Raising a lower bound a few operators at a time: 6 electrons in 5 orbitals of the anion [N-]=C=C=N with its C2–C3–N4–H dihedral at 55°

The anion C₂HN₂⁻ (SMILES [N-]=C=C=N, with its heavy atoms numbered from the left), turned about its C3–N4 bond so that the dihedral C2–C3–N4–H is 55° (from 0°). Bond lengths in Å: C2–C3 1.37; C3–N4 1.28; N4–H 1.05. We keep 6 electrons in 5 localized RHF/6-31G* orbitals, and freeze the other 22. Filled in the mean field: 1 = σ(C3–N4), 2 = σ(N4–H), 3 = π(C2–C3). Empty: 4 = σ*(N4–H), 5 = σ*(C3–N4).

Let a_p and b_p remove an up and a down electron from orbital p, and E_pq = a_p†a_q + b_p†b_q. Then H = Σ h_pq E_pq + ½ Σ (pq|rs) (E_pq E_rs − δ_qr E_ps) is defined by these rounded integrals, with h_pq = h_qp and (pq|rs) = (qp|rs) = (rs|pq). Any others are set to zero. That can drop small repulsion integrals. With that and the rounding, this H is only a model of the active space. Energies are in millihartree.
h11 = −3399, h22 = −2706, h33 = −2038, h44 = −1797, h55 = −1951, h12 = −193, h13 = −5, h14 = −27, h15 = 103, h23 = 144, h24 = −359, h25 = 84, h34 = 32, h35 = −57, h45 = 43
(11|11) = 825, (11|22) = 474, (11|33) = 432, (11|44) = 473, (11|55) = 735, (22|22) = 721, (22|33) = 262, (22|44) = 659, (22|55) = 461, (33|33) = 523, (33|44) = 260, (33|55) = 450, (44|44) = 652, (44|55) = 465, (55|55) = 716
(12|12) = 24, (13|13) = 23, (14|14) = 23, (15|15) = 158, (24|24) = 172, (25|25) = 20, (35|35) = 25, (45|45) = 24
(11|14) = −10, (11|15) = −51, (11|23) = −33, (11|24) = 132, (11|25) = −28, (11|35) = 22, (11|45) = 12, (22|12) = 39, (22|13) = −20, (22|14) = 33, (22|15) = −98, (22|23) = −12, (22|24) = 41, (22|34) = −39, (22|35) = 11, (33|12) = −10, (33|13) = 18, (33|15) = 75, (33|24) = 38, (33|25) = −24, (33|34) = 34, (44|12) = 25, (44|13) = −15, (44|14) = 22, (44|15) = −107, (44|23) = −10, (44|24) = 31, (44|34) = −38, (44|35) = 12, (44|45) = 11, (55|14) = −11, (55|15) = −33, (55|23) = −27, (55|24) = 132, (55|25) = −21, (55|35) = 16, (55|45) = 18
(12|13) = −14, (12|14) = 21, (12|15) = −14, (12|24) = 10, (12|25) = −13, (12|45) = −16, (13|14) = −10, (13|15) = 10, (13|35) = 18, (14|25) = −13, (14|45) = −20, (15|24) = −55, (15|25) = −13, (15|34) = 21, (15|45) = −13, (23|24) = −18, (24|45) = 14, (25|45) = 18

E₀ is the lowest energy of this finite-basis H for 6 electrons with total spin 0. ⟨H⟩ is linear in the moments γ_pq = ⟨E_pq⟩ and Γ(pq|rs) = ⟨E_pq E_rs⟩ − δ_qr γ_ps, the spin-free one- and two-electron reduced density matrices (RDMs). As H is real, we can take the state to be real, with γ_pq = γ_qp and Γ(pq|rs) = Γ(rs|pq) = Γ(qp|sr). Minimizing ⟨H⟩ over all values of the moments that meet a chosen set of necessary conditions is a semidefinite program, and gives a lower bound (the variational 2-RDM method, or bootstrap).

Our operators are the excitations E_pq, the triplet excitations M_pq = √6 b_p†a_q, the singlet pairs S_pq = b_q a_p + b_p a_q, the triplet pairs T_pq = √6 a_q a_p, the hole pairs S† and T†, and c_p = √2 a_p and c†. The square roots only clear fractions. Averaging a state over all directions of its spin leaves γ and Γ unchanged, so we always do so, for trial states too. Then γ and Γ determine the averages of our operators' products. Normal ordering gives
⟨E_pq†E_rs⟩ = δ_pr γ_qs + Γ(qp|rs)
⟨M_pq†M_rs⟩ = 3δ_pr γ_qs − Γ(qp|rs) − 2Γ(qs|rp)
⟨S_pq†S_rs⟩ = Γ(pr|qs) + Γ(ps|qr)
For holes, add 2δ_pq w_rs + 2δ_rs w_pq − δ_ps w_rq − δ_rq w_ps to each Γ(pq|rs), where w = δ − γ.

The N-representability conditions that we impose are:
- Sum rules, two for the number of electrons and one for the total spin: Σ γ_pp = 6, Σ_r Γ(pq|rr) = 5γ_pq and Σ_r Γ(pr|rq) = −γ_pq.
- Box bounds: 0 ≤ γ_pp ≤ 2, 0 ≤ Γ(pp|qq) ≤ 4, and any other γ is within ±1 and Γ within ±2.
- ⟨A†A⟩ ≥ 0 for each single operator A above.
- The square O†O has ⟨O†O⟩ ≥ 0 for every real combination O of the operators in a chosen basis, so that their moment matrix ⟨A†B⟩ is positive semidefinite. It has a block for each type of operator, and the constant 1 counts as type E. Complete blocks give the P (S, T), Q (S†, T†) and G (E, M) conditions.

This H is small enough to diagonalize, so we do that first. To make a trial state, we take the main kets of the exact lowest state, and optimize and round their amplitudes. This trial state, which we don't normalize, gives an upper bound. In its kets, pq creates the singlet pair a_p†b_q† + a_q†b_p†, and pp creates a_p†b_p†.
ψ = 500|11 22 33⟩ − 48|11 33 44⟩ − 28|22 33 55⟩ − 12|11 22 34⟩ − 8|14 22 33⟩ − 6|11 22 55⟩ + 6|15 24 33⟩ − 5|15 22 34⟩ − 4|12 33 45⟩ − 4|12 33 55⟩ − 3|11 33 55⟩ − 3|12 33 44⟩ − 3|22 33 44⟩ + 3|33 44 55⟩
Its energy is U ≈ −9670.810, and its correlation energy, counted from its first ket, is 32. The orbitals hold 1.99, 1.98, 2.00, 0.02 and 0.01 electrons. By the gap we mean U minus the lower bound, and by a gain or loss a rise or fall of the lower bound. We also solve with complete blocks beforehand, and use that bound and E₀ to judge our progress and decide when to stop.

We start with the operators that act on a single orbital:
Complete blocks: c, c†
Block E: 1, E11, E22, E33, E44, E55
Block M: M11, M22, M33, M44, M55
Block S: S11, S22, S33, S44, S55
Block S†: S11†, S22†, S33†, S44†, S55†
The bound is then −15903.

At each step we look for single operators or small groups that would rule out the current minimizer, and shortlist them, mainly by cheap estimates that use ψ. We try each candidate by solving again, and keep the one that raises the bound most per operator. Those that we show or work through are picked afterwards: the winner, and a sample that favours large gains and violations. Choices are made before rounding, and ties or very near ties are broken arbitrarily. Gains, losses and computed bounds follow from the rounded gaps, so a very small gain or loss shows as zero. Moments, matrix entries, weights and other diagnostics are each rounded from unrounded values, so they can disagree in the last digits, or show as zero when small. Numbers are computed in floating point unless they are called proved. Proved bounds are rounded outwards, and the windows between them come from the printed numbers, as do percentages. By the minimizer we mean the optimal moments, taken near their analytic centre if they aren't unique.

The dual solution is a certificate: it writes ⟨H⟩ as the bound plus nonnegative terms, such as weighted squares. A term's slack is its value in ψ, so the slacks add up to the gap and show where the bound, or ψ, falls short. In a tight certificate, an operator's square can therefore have a large weight only if the operator nearly annihilates ψ. A certificate's split into squares isn't unique, so squares that we quote in different places can come from different splits. In tables, O combines the new operators, and perhaps some already in the basis, so that its square has a negative average at the minimizer.

Step 1. The gap is 6232. We try 52 candidates, and show 6.
Terms with most slack, taking at most one from each block: 226(2 + Γ(15|33)) has 452; 161(2 + Γ(24|55)) has 322.
The off-diagonal moments that lower the minimizer's energy most, relative to ψ, are Γ(24|55) = −2 (0.00 in ψ; coefficient 264 in ⟨H⟩, counting every term with this moment), Γ(11|24) = −2 (0.00 in ψ; coefficient 264 in ⟨H⟩) and Γ(15|44) = 2 (0.00 in ψ; coefficient −214 in ⟨H⟩).
add | O | ⟨O†O⟩ | in ψ | gain
E15 | E15 + E55 | −3.9 | 0.02 | 1057
E24 | E24 + 0.7 E11 − 0.7 E22 | −6.0 | 0.04 | 941
E51 | E22 − E33 − E51 | −5.9 | 2.0 | 918
M14 | M11 + M14 | −12 | <0.1 | 266
M24 | M24 − M55 | −12 | 0.1 | 542
S34† | S11† − S34† | −7.9 | 0.02 | 390
We keep E15, which moves an electron from σ*(C3–N4) to σ(C3–N4). Since E15 takes an electron from the nearly empty σ*(C3–N4), it nearly annihilates ψ, and its square averages to only 0.0092 there. The new certificate has E15 in the square of E15 − 0.75 E44 − 0.71 E22 + 2.47 + …, with weight 243.

Step 2. The gap is 5175. We try 51 candidates, and show 14.
(a) The minimizer has Γ(22|24) = 2 (0.00 in ψ; coefficient 82 in ⟨H⟩) and Γ(11|24) = −2 (0.00 in ψ; coefficient 264 in ⟨H⟩). For A = E24, B = E11 and C = E22,
⟨A†A⟩ = γ44 + Γ(24|42) = 0.09
⟨A†B⟩ = Γ(11|24) = −2, ⟨B†B⟩ = γ11 + Γ(11|11) = 3.97
⟨A†C⟩ = γ24 + Γ(22|24) = 2.40, ⟨B†C⟩ = Γ(11|22) = 3.80, ⟨C†C⟩ = γ22 + Γ(22|22) = 3.82
So O = A + 0.7B − 0.7C has ⟨O†O⟩ = −6.0, against 0.04 in ψ.
Adding E24 would constrain Γ(24|55), Γ(11|24), Γ(15|42), Γ(24|44) and 2 more, whose box-bound terms have slack 328 + 328 + 221 + 76 + 84 = 1037. It gains 1140.
(b) The minimizer has Γ(22|25) = −2 (0.00 in ψ; coefficient 0 in ⟨H⟩). For A = M22 and B = M25,
⟨A†A⟩ = 3γ22 − 3Γ(22|22) = 0
⟨A†B⟩ = 3γ25 − 3Γ(22|25) = 6.17, ⟨B†B⟩ = 3γ55 − 2Γ(22|55) − Γ(25|52) = 0.00
So O = A − B has ⟨O†O⟩ = −12, against less than 0.1 in ψ.
Adding M25 would constrain Γ(22|25), Γ(25|44), Γ(12|51), Γ(24|45) and 2 more, whose box-bound terms have slack 84 + 84 + 56 + 56 + 40 = 320. It gains 252.
Gains from other candidates: E13 → 251; E24 and E54 → 1370; E32 → 199; E42 → 1035; E52 → 252; M14 → 266; M14 and M25 → 614; M24 → 519; M41 → 254; M54 → 71; S34 → 371; S34† → 389.
We keep E24, which moves an electron from σ*(N4–H) to σ(N4–H). Since E24 puts an electron into the nearly full σ(N4–H), it nearly annihilates ψ, and its square averages to only 0.020 there. The new certificate has E24 in the square of E24 + 0.88 E11 + 0.88 E55 − 1.39 + …, with weight 107, and its cross terms with E24 supply 188 of the coefficient 264 of Γ(24|55) in ⟨H⟩.

Step 3. The gap is 4035. We try 52 candidates, and show 6.
Off the diagonal, the energy is lowered most by Γ(15|24) = 2 (0.06 in ψ; coefficient −110 in ⟨H⟩), Γ(22|34) = 2 (−0.09 in ψ; coefficient −78 in ⟨H⟩) and Γ(12|22) = −2 (0.00 in ψ; coefficient 78 in ⟨H⟩).
The minimizer has Γ(22|34) = 2 (−0.09 in ψ; coefficient −78 in ⟨H⟩) and Γ(33|34) = −2 (−0.05 in ψ; coefficient 68 in ⟨H⟩). For A = E34, B = E22 and C = E33,
⟨A†A⟩ = γ44 + Γ(34|43) = 0.02
⟨A†B⟩ = Γ(22|34) = 2, ⟨B†B⟩ = γ22 + Γ(22|22) = 3.91
⟨A†C⟩ = γ34 + Γ(33|34) = −2.18, ⟨B†C⟩ = Γ(22|33) = 3.88, ⟨C†C⟩ = γ33 + Γ(33|33) = 3.96
So O = A − 0.7B + 0.7C has ⟨O†O⟩ = −5.8, against 0.02 in ψ.
Adding E34 would constrain Γ(33|34), Γ(22|34), Γ(34|44) and Γ(15|43), whose box-bound terms have slack 172 + 163 + 112 + 84 = 531. It gains 538.
Other candidates:
add | O | ⟨O†O⟩ | in ψ | gain
E54 | E54 + E55 | −3.9 | 0.04 | 230
M25 | M22 − M25 | −13 | <0.1 | 262
M34 | M22 + M34 | −12 | <0.1 | 364
S34 | S34 − S44 | −7.8 | 0.06 | 371
S25† | S22† + S25† | −8.9 | 0.05 | 209
We keep E34, which moves an electron from σ*(N4–H) to π(C2–C3). The new certificate has E34 in the square of E34 − 0.54 E22 + 0.14 E15 + 1.72 + …, with weight 154, and its cross terms with E34 supply all of the coefficient 42 of Γ(15|43) in ⟨H⟩.

Step 4. The gap is 3497. We try 52 candidates, and show 9.
The minimizer has Γ(12|42) = −2 (0.00 in ψ; coefficient 20 in ⟨H⟩), γ11 = 1.96, γ22 = 1.96, γ44 = 0.04, Γ(11|44) = 0.08, Γ(14|41) = −0.04 and Γ(22|22) = 1.96. For O = S14† + S22†,
⟨O†O⟩ = [2 − γ11 − γ44 + Γ(11|44) + Γ(14|41)] + [4 − 4γ22 + 2Γ(22|22)] + 4Γ(12|42) = 0.04 + 0.08 − 8.00 = −7.88, against 0.03 in ψ.
Adding S14† would constrain Γ(14|44), Γ(15|45), Γ(11|14) and Γ(12|42), whose box-bound terms have slack 88 + 52 + 41 + 40 = 221. It gains 216.
Other candidates:
add | O | ⟨O†O⟩ | in ψ | gain
E12 | E12 − E15 | −4.4 | 0.02 | 405
E14, E21 | E14 + E21 + E44 | −12 | 0.1 | 786
E45 | E45 − 0.7 E15 + 0.7 E24 | −5.6 | 0.03 | 229
M14, M52 | M14 − M22 + 0.7 M52 | −26 | 2.7 | 669
M15 | M15 − M33 | −8.5 | 0.02 | 158
M25 | M22 − M25 | −13 | <0.1 | 260
S14 | S14 − S55 | −7.9 | 0.03 | 215
S24† | S11† + S24† | −7.9 | 0.01 | 156
We keep E12, which moves an electron from σ(N4–H) to σ(C3–N4). The new certificate has E12 in the square of E22 + 0.71 E44 + 0.66 E12 + 0.2 E24 − 2.47 + …, with weight 75, and its cross terms with E12 supply all of the coefficient 20 of Γ(12|42) in ⟨H⟩.

Step 5. The gap is 3092. We try 51 candidates.
Slack in each block or other part of the certificate, leaving out any that rounds to zero: box bounds 3052, E 9, M 2, S† 9, c 7, c† 13.
Terms with most slack: 110(2 − Γ(15|24)) has 213; 66(2 + Γ(14|22)) has 128; 62(2 + Γ(13|35)) has 124.
As a check, we then solve for each operator not yet in block E, with these gains: E13 → 306; E14 → 323; E21 → 92; E23 → 232; E25 → 307; E31 → 307; E32 → 340; E35 → 108; E41 → 369; E42 → 248; E43 → 78; E45 → 293; E51 → 337; E52 → 245; E53 → 100; E54 → 287.
And for each not yet in block M: M12 → 53; M13 → 130; M14 → 262; M15 → 158; M21 → 53; M23 → 252; M24 → 80; M25 → 192; M31 → 131; M32 → 252; M34 → 71; M35 → 122; M41 → 266; M42 → 80; M43 → 69; M45 → 75; M51 → 134; M52 → 177; M53 → 122; M54 → 74.
The best of these is also the best of our candidates. We keep E41, which moves an electron from σ(C3–N4) to σ*(N4–H). The new certificate has E41 in the square of E22 + 0.67 E44 + 0.31 E41 − 1.42 + …, with weight 107, and its cross terms with E41 supply all of the coefficient 66 of Γ(14|22) in ⟨H⟩.

Step 6. The gap is 2723. We try 52 candidates, and show 11.
Off the diagonal, the energy is lowered most by Γ(15|24) = 2 (0.06 in ψ; coefficient −110 in ⟨H⟩), Γ(11|23) = 2 (0.00 in ψ; coefficient −66 in ⟨H⟩), Γ(11|25) = 2 (0.00 in ψ; coefficient −56 in ⟨H⟩) and Γ(23|55) = 2 (0.00 in ψ; coefficient −54 in ⟨H⟩).
The minimizer has Γ(12|31) = 2 (0.00 in ψ; coefficient −28 in ⟨H⟩), Γ(11|23) = 2 (0.00 in ψ; coefficient −66 in ⟨H⟩), γ11 = 1.97, γ22 = 1.94, Γ(11|11) = 1.97, Γ(22|33) = 3.88 and Γ(23|32) = −1.94. For O = M11 + M32,
⟨O†O⟩ = [3γ11 − 3Γ(11|11)] + [3γ22 − 2Γ(22|33) − Γ(23|32)] − 2[Γ(11|23) + 2Γ(12|31)] = 0.00 + 0.00 − 12.00 = −12.00, against less than 0.1 in ψ.
Adding M32 would constrain Γ(11|23), Γ(23|55), Γ(12|31), Γ(23|33) and Γ(23|44), whose box-bound terms have slack 84 + 60 + 56 + 48 + 8 = 256. It gains 253.
Other candidates:
add | O | ⟨O†O⟩ | in ψ | gain
E25 | E25 − 0.7 E12 − 0.7 E15 | −5.5 | 0.01 | 351
E54 | E54 + 0.7 E24 + 0.7 E55 | −5.6 | 0.04 | 357
M23 | M11 + M23 | −12 | 0.1 | 252
M24 | M11 − M24 | −8.0 | 0.06 | 85
M25 | M22 − M25 | −13 | <0.1 | 189
M35 | M11 − M35 | −12 | <0.1 | 123
S25 | S25 + S44 | −7.9 | 0.04 | 191
S35 | S35 + S55 | −7.9 | 0.02 | 98
S15† | S15† + S33† | −8.0 | <0.01 | 200
S35† | S11† + S35† | −7.9 | 0.01 | 103
We keep E54, which moves an electron from σ*(N4–H) to σ*(C3–N4).

Step 7. The gap is 2366. We try 52 candidates, and show 10.
The minimizer has Γ(23|52) = 2 (0.00 in ψ; coefficient 0 in ⟨H⟩), Γ(22|35) = 2 (0.00 in ψ; coefficient 22 in ⟨H⟩), γ22 = 1.94, γ55 = 0.03, Γ(22|22) = 1.94, Γ(33|55) = 0.06 and Γ(35|53) = −0.03. For O = M22 + M35,
⟨O†O⟩ = [3γ22 − 3Γ(22|22)] + [3γ55 − 2Γ(33|55) − Γ(35|53)] − 2[Γ(22|35) + 2Γ(23|52)] = 0.00 + 0.00 − 12.00 = −12.00, against less than 0.1 in ψ.
Adding M35 would constrain Γ(33|35), Γ(11|35), Γ(13|51), Γ(35|55) and 2 more, whose box-bound terms have slack 54 + 40 + 34 + 10 + 10 = 148. It gains 123.
Other candidates:
add | O | ⟨O†O⟩ | in ψ | gain
E25 | E25 − 0.7 E12 − 0.7 E15 | −5.6 | 0.01 | 432
E42 | E12 + E42 + E54 | −6.1 | 2.1 | 314
E51 | E24 − E51 + E54 | −6.1 | 2.0 | 387
E52 | E15 − E52 − 0.9 E44 | −5.6 | 2.0 | 261
M32 | M11 + M32 | −12 | <0.1 | 252
M53 | M11 − M53 + M55 | −18 | 6.0 | 119
S15 | S15 − 0.6 S22 | −3.4 | 1.4 | 130
S25 | S25 + S44 | −7.9 | 0.04 | 196
S25† | S22† + S25† | −8.3 | 0.05 | 204
We keep E25, which moves an electron from σ*(C3–N4) to σ(N4–H). The new certificate has E25 in the square of E25 + 0.19 E22 + 0.14 E54 − 0.36 + …, with weight 127, and its cross terms with E25 supply all of the coefficient 36 of Γ(25|45) in ⟨H⟩.

Step 8. The gap is 1934. We try 51 candidates, and show 8.
Off the diagonal, the energy is lowered most by Γ(15|24) = 2 (0.06 in ψ; coefficient −110 in ⟨H⟩), Γ(11|23) = 2 (0.00 in ψ; coefficient −66 in ⟨H⟩) and Γ(23|55) = 2 (0.00 in ψ; coefficient −54 in ⟨H⟩).
The minimizer has Γ(12|24) = −2 (0.03 in ψ; coefficient 20 in ⟨H⟩), γ11 = 1.97, γ22 = 1.94, Γ(11|44) = 0.10, Γ(14|22) = −0.26, Γ(14|41) = −0.05 and Γ(22|22) = 1.94. For O = M22 − 0.5 M41,
⟨O†O⟩ = [3γ22 − 3Γ(22|22)] + 0.25[3γ11 − 2Γ(11|44) − Γ(14|41)] + [2Γ(12|24) + Γ(14|22)] = 0.00 + 1.44 − 4.26 = −2.82, against 1.5 in ψ.
Adding M41 would constrain Γ(15|54) and Γ(12|24), whose box-bound terms have slack 52 + 41 = 93. It gains 95.
Other candidates:
add | O | ⟨O†O⟩ | in ψ | gain
E51 | E24 − E51 + E54 | −6.1 | 2.0 | 439
M35 | M22 + M35 | −12 | <0.1 | 123
M53 | M11 − M53 + M55 | −18 | 6.0 | 119
S23 | S23 − 0.6 S11 + 0.6 S33 | −4.8 | 4.8 | 72
S25 | S25 + S44 | −7.9 | 0.04 | 110
S34† | S11† − S34† | −7.9 | 0.02 | 112
S35† | S11† + S35† | −7.9 | 0.01 | 103
We keep E51, which moves an electron from σ(C3–N4) to σ*(C3–N4).

Step 9. The gap is 1495. We try 51 candidates, and show 8.
Slack by part: box bounds 1416, E 60, M 1, S 3, S† 9, c 2, c† 4.
The minimizer has Γ(13|51) = −2 (0.00 in ψ; coefficient 20 in ⟨H⟩) and Γ(23|52) = 2 (0.00 in ψ; coefficient 0 in ⟨H⟩). For A = M11, B = M22 and C = M53,
⟨A†A⟩ = 3γ11 − 3Γ(11|11) = 0.01
⟨A†B⟩ = −Γ(11|22) − 2Γ(12|21) = 0, ⟨B†B⟩ = 3γ22 − 3Γ(22|22) = 0.00
⟨A†C⟩ = −Γ(11|35) − 2Γ(13|51) = 6, ⟨B†C⟩ = −Γ(22|35) − 2Γ(23|52) = −6, ⟨C†C⟩ = 3γ33 − 2Γ(33|55) − Γ(35|53) = 5.88
So O = A − B − C has ⟨O†O⟩ = −18, against 6.0 in ψ.
Adding M53 would constrain Γ(33|35), Γ(11|35), Γ(13|51), Γ(23|52) and Γ(22|35), whose box-bound terms have slack 64 + 40 + 24 + 16 + 4 = 148. It gains 117.
Other candidates:
add | O | ⟨O†O⟩ | in ψ | gain
E13 | E13 − 0.7 E22 + 0.7 E33 | −5.5 | 0.03 | 389
E31 | E31 − 0.7 E12 + 0.7 E15 | −5.6 | 0.01 | 367
E32 | E32 − E34 | −4.0 | <0.01 | 346
E35 | E35 + 0.7 E11 − 0.7 E33 | −5.6 | 0.01 | 116
M14 | M14 − M22 | −8.9 | 0.01 | 48
M32 | M11 + M32 | −12 | <0.1 | 258
S34† | S11† − S34† | −7.9 | 0.02 | 113
We keep E13, which moves an electron from π(C2–C3) to σ(C3–N4).

Step 10. The gap is 1106. We try 51 candidates, and show 10.
Terms with most slack: 62(2 + Γ(13|35)) has 124; 36(2 − Γ(23|24)) has 72; 36(2 + Γ(13|53)) has 72.
Off the diagonal, the energy is lowered most by Γ(11|23) = 2 (0.00 in ψ; coefficient −66 in ⟨H⟩), Γ(23|55) = 1.82 (0.00 in ψ; coefficient −54 in ⟨H⟩) and Γ(11|35) = −2 (0.00 in ψ; coefficient 44 in ⟨H⟩).
The minimizer has Γ(23|33) = −2 (0.00 in ψ; coefficient 0 in ⟨H⟩) and Γ(33|35) = 2 (0.00 in ψ; coefficient 0 in ⟨H⟩). For A = M33, B = M23, C = M32 and D = M53,
⟨A†A⟩ = 3γ33 − 3Γ(33|33) = 0.03
⟨A†B⟩ = −3Γ(23|33) = 6, ⟨B†B⟩ = 3γ33 − 2Γ(22|33) − Γ(23|32) = 0.23
⟨A†C⟩ = 3γ23 − 3Γ(23|33) = 5.92, ⟨B†C⟩ = −3Γ(23|23) = 0.00, ⟨C†C⟩ = 3γ22 − 2Γ(22|33) − Γ(23|32) = 0.03
⟨A†D⟩ = −3Γ(33|35) = −6, ⟨B†D⟩ = −Γ(23|35) − 2Γ(25|33) = −0.07, ⟨C†D⟩ = −3Γ(23|53) = 0, ⟨D†D⟩ = 3γ33 − 2Γ(33|55) − Γ(35|53) = 5.92
So O = A − 0.6B − 0.6C + 0.4D has ⟨O†O⟩ = −18, against 1.0 in ψ.
Adding M23, M32 and M53 would constrain Γ(23|44), Γ(25|53), Γ(23|33), Γ(33|35) and 4 more, whose box-bound terms have slack 68 + 60 + 48 + 48 + 84 = 308. They gain 294, and separately they gain 198, 199 and 95.
Other candidates:
add | O | ⟨O†O⟩ | in ψ | gain
E32 | E32 − E34 | −4.1 | <0.01 | 339
E45 | E12 − E45 | −4.0 | 0.02 | 156
M12, M24, M45 | M45 + 0.7 M12 − 0.7 M24 | −17 | <0.1 | 226
M32 | M32 − M33 | −12 | <0.1 | 199
M35 | M35 − M55 | −12 | <0.1 | 108
M54 | M33 − 0.7 M54 | −0.34 | 0.035 | 3
S25 | S25 + S44 | −7.8 | 0.04 | 57
S23† | S11† − S23† | −8.0 | 0.01 | 160
S34† | S22† − S34† | −7.8 | 0.06 | 73
We keep E32, which moves an electron from σ(N4–H) to π(C2–C3).

Step 11. The gap is 767. We try 50 candidates, and show 9.
Slack by part: box bounds 684, E 64, M 1, S 3, S† 9, c 2, c† 4.
(a) The minimizer has Γ(35|54) = −2 (0.00 in ψ; coefficient 0 in ⟨H⟩), Γ(13|35) = −2 (0.00 in ψ; coefficient 36 in ⟨H⟩), γ33 = 1.97, γ34 = −0.04, γ44 = 0.11, Γ(13|31) = −1.95, Γ(13|45) = 0.00, Γ(35|53) = −0.02 and Γ(45|54) = 0.00. For O = E13 + E53 + E54,
⟨O†O⟩ = [γ33 + Γ(13|31)] + [γ33 + Γ(35|53)] + [γ44 + Γ(45|54)] + 2Γ(13|35) + 2Γ(13|45) + 2[γ34 + Γ(35|54)] = 0.02 + 1.95 + 0.11 − 4.00 + 0.00 − 4.08 = −6.00, against 1.9 in ψ.
Adding E53 would constrain Γ(13|35), Γ(33|35), Γ(35|54), Γ(11|35) and 2 more, whose box-bound terms have slack 124 + 48 + 40 + 40 + 20 = 272. It gains 240.
(b) The minimizer has Γ(35|55) = −2 (0.00 in ψ; coefficient 32 in ⟨H⟩), γ55 = 0.02, Γ(33|55) = 0.04 and Γ(55|55) = 0.02. For O = M35 − M55,
⟨O†O⟩ = [3γ55 − 2Γ(33|55) − Γ(35|53)] + [3γ55 − 3Γ(55|55)] + 6Γ(35|55) = 0.00 + 0.00 − 12.00 = −12.00, against less than 0.1 in ψ.
Adding M35 would constrain Γ(33|35), Γ(11|35), Γ(35|55) and Γ(22|35), whose box-bound terms have slack 48 + 40 + 16 + 4 = 108. It gains 108.
Gains from other candidates: E21 → 177; M41 → 44; M45 → 2; M53 → 95; S15 → 74; S25 → 56; S15† → 78.
We keep E53, which moves an electron from π(C2–C3) to σ*(C3–N4).

Steps 12 to 20, showing only what we keep:
step | gap | add | O | ⟨O†O⟩ | in ψ | gain
12 | 527 | E21 | E21 + E24 | −4.0 | 0.04 | 202
13 | 325 | E42 | E32 − 0.6 E42 | −1.7 | 0.66 | 114
14 | 210.6 | E35 | E13 + E35 | −3.9 | 0.01 | 94.5
15 | 116.1 | E14 | E14 − E25 | −4.0 | <0.01 | 84.5
16 | 31.6 | E45 | E14 − E45 | −0.45 | 0.010 | 15.0
17 | 16.58 | E31 | E14 − E31 | −0.23 | 0.004 | 4.06
18 | 12.52 | E43 | E15 + 0.1 E43 + 0.1 E51 | −0.012 | 0.019 | 3.53
19 | 8.99 | E52 | E15 + 0.6 E14 − 0.1 E52 + 0.07 E51 − 0.04 E42 | −0.0080 | 0.019 | 2.01
20 | 6.98 | M15, M24, M42, M51 | M15 − M24 + 0.2 M42 − 0.1 M51 | −0.17 | 0.063 | 2.88

With 23 operators added, the bound is −9674.91 and the gap is 4.10. We stop here to keep the program small.

Gains from completing one block: E → 0.20; M → 2.06; S → 0.85; S† → 1.57; T → 0.24; T† → 1.47.
Completing every block, which gives all of P, Q and G, would leave a gap of 1.146. Adding the T1 and T2 conditions as well, ⟨O†O + OO†⟩ ≥ 0 for every cubic O, would leave 0.298.

To see which of the first 18 choices still matter, we take each out of the final basis in turn:
operators | gain when added | loss if removed now
E15 | 1057 | 118.2
E24 | 1140 | 94.8
E34 | 538 | 105.4
E12 | 405 | 8.26
E41 | 369 | 1.09
E54 | 357 | 4.34
E25 | 432 | 56.1
E51 | 439 | 11.44
E13 | 389 | 3.78
E32 | 339 | 212.3
E53 | 240 | 0.12
E21 | 202 | 5.11
E42 | 114 | 18.02
E35 | 94.5 | 9.62
E14 | 84.5 | 56.6
E45 | 15.0 | 9.30
E31 | 4.06 | 3.80
E43 | 3.53 | 3.21

Call an orbital full if it holds over 1.5 electrons in ψ, empty if under 0.5, and otherwise half-full. This is what the bound loses when a whole class of operators is taken out of the basis, leaving aside the constant and any linear operators:
block | takes electrons from | puts them into | operators | loss
E | full | full | 8 | 3247
E | empty | full | 6 | 767
E | full | empty | 6 | 332
E | empty | empty | 4 | 1128
M | full | full | 3 | 0.51
M | empty | full | 2 | 2.88
M | full | empty | 2 | 2.86
M | empty | empty | 2 | 0.47
S | full, full | – | 3 | 0.04
S | empty, empty | – | 2 | 0.04
S† | – | full, full | 3 | 1.63
S† | – | empty, empty | 2 | 1.36

Every eigenstate is also stationary, with ⟨[H, E_pq]⟩ = 0, which is linear in the same moments.
This is what the most violated of these conditions would have gained at step 6, where the gap was 2723 and our choice gained 357:
condition | value at the minimizer | gain
⟨[H, E14]⟩ = 0 | 1413 | 40
⟨[H, E25]⟩ = 0 | −3730 | 216
⟨[H, E34]⟩ = 0 | −1634 | 28
⟨[H, E35]⟩ = 0 | 1919 | 0
⟨[H, E45]⟩ = 0 | 1376 | 0
Imposing them for all p and q gains 654 at that step, 0.23 with the final basis, and 0.000 with complete blocks.

The sum-of-squares certificate for the conditions that we chose, rounded to rational numbers and verified in exact arithmetic, proves E₀ ≥ −9674.91. These are some of its main squares:
weight | operator | slack
659 | E15 − 0.23 E44 − 0.22 E22 + 0.72 + … | 0.36
458 | E24 + 0.15 E55 + 0.13 E11 − 0.32 + … | 0.27
229 | E22 + 0.91 E44 + 0.46 E12 − 1.59 + … | 0.45
77 | M15 − 0.38 M24 − 0.22 M33 + 0.07 M44 + … | 0.09
64 | S22† + 0.1 S44† + … | 0.07
51 | M24 − 0.18 M33 − 0.11 M11 − 0.1 M42 + … | 0.05
The sum E22 + E44 counts the electrons in σ(N4–H) and σ*(N4–H) together, and that number fluctuates much less than its parts: its variance is 0.0025 in ψ, against 0.040 for E44 alone.
The sum E11 + E55 counts the electrons in σ(C3–N4) and σ*(C3–N4) together, and that number fluctuates much less than its parts: its variance is 0.0016 in ψ, against 0.015 for E55 alone.
The sum E22 + E44 counts the electrons in σ(N4–H) and σ*(N4–H) together, and that number fluctuates much less than its parts: its variance is 0.0025 in ψ, against 0.038 for E22 alone.

With the trial state, we have proved −9674.91 ≤ E₀ ≤ −9670.80, a window of 4.11, or 13% of ψ's correlation energy. Our earlier diagonalization gave E₀ ≈ −9671.11, so the lower bound is off by 3.80 and the upper by 0.31.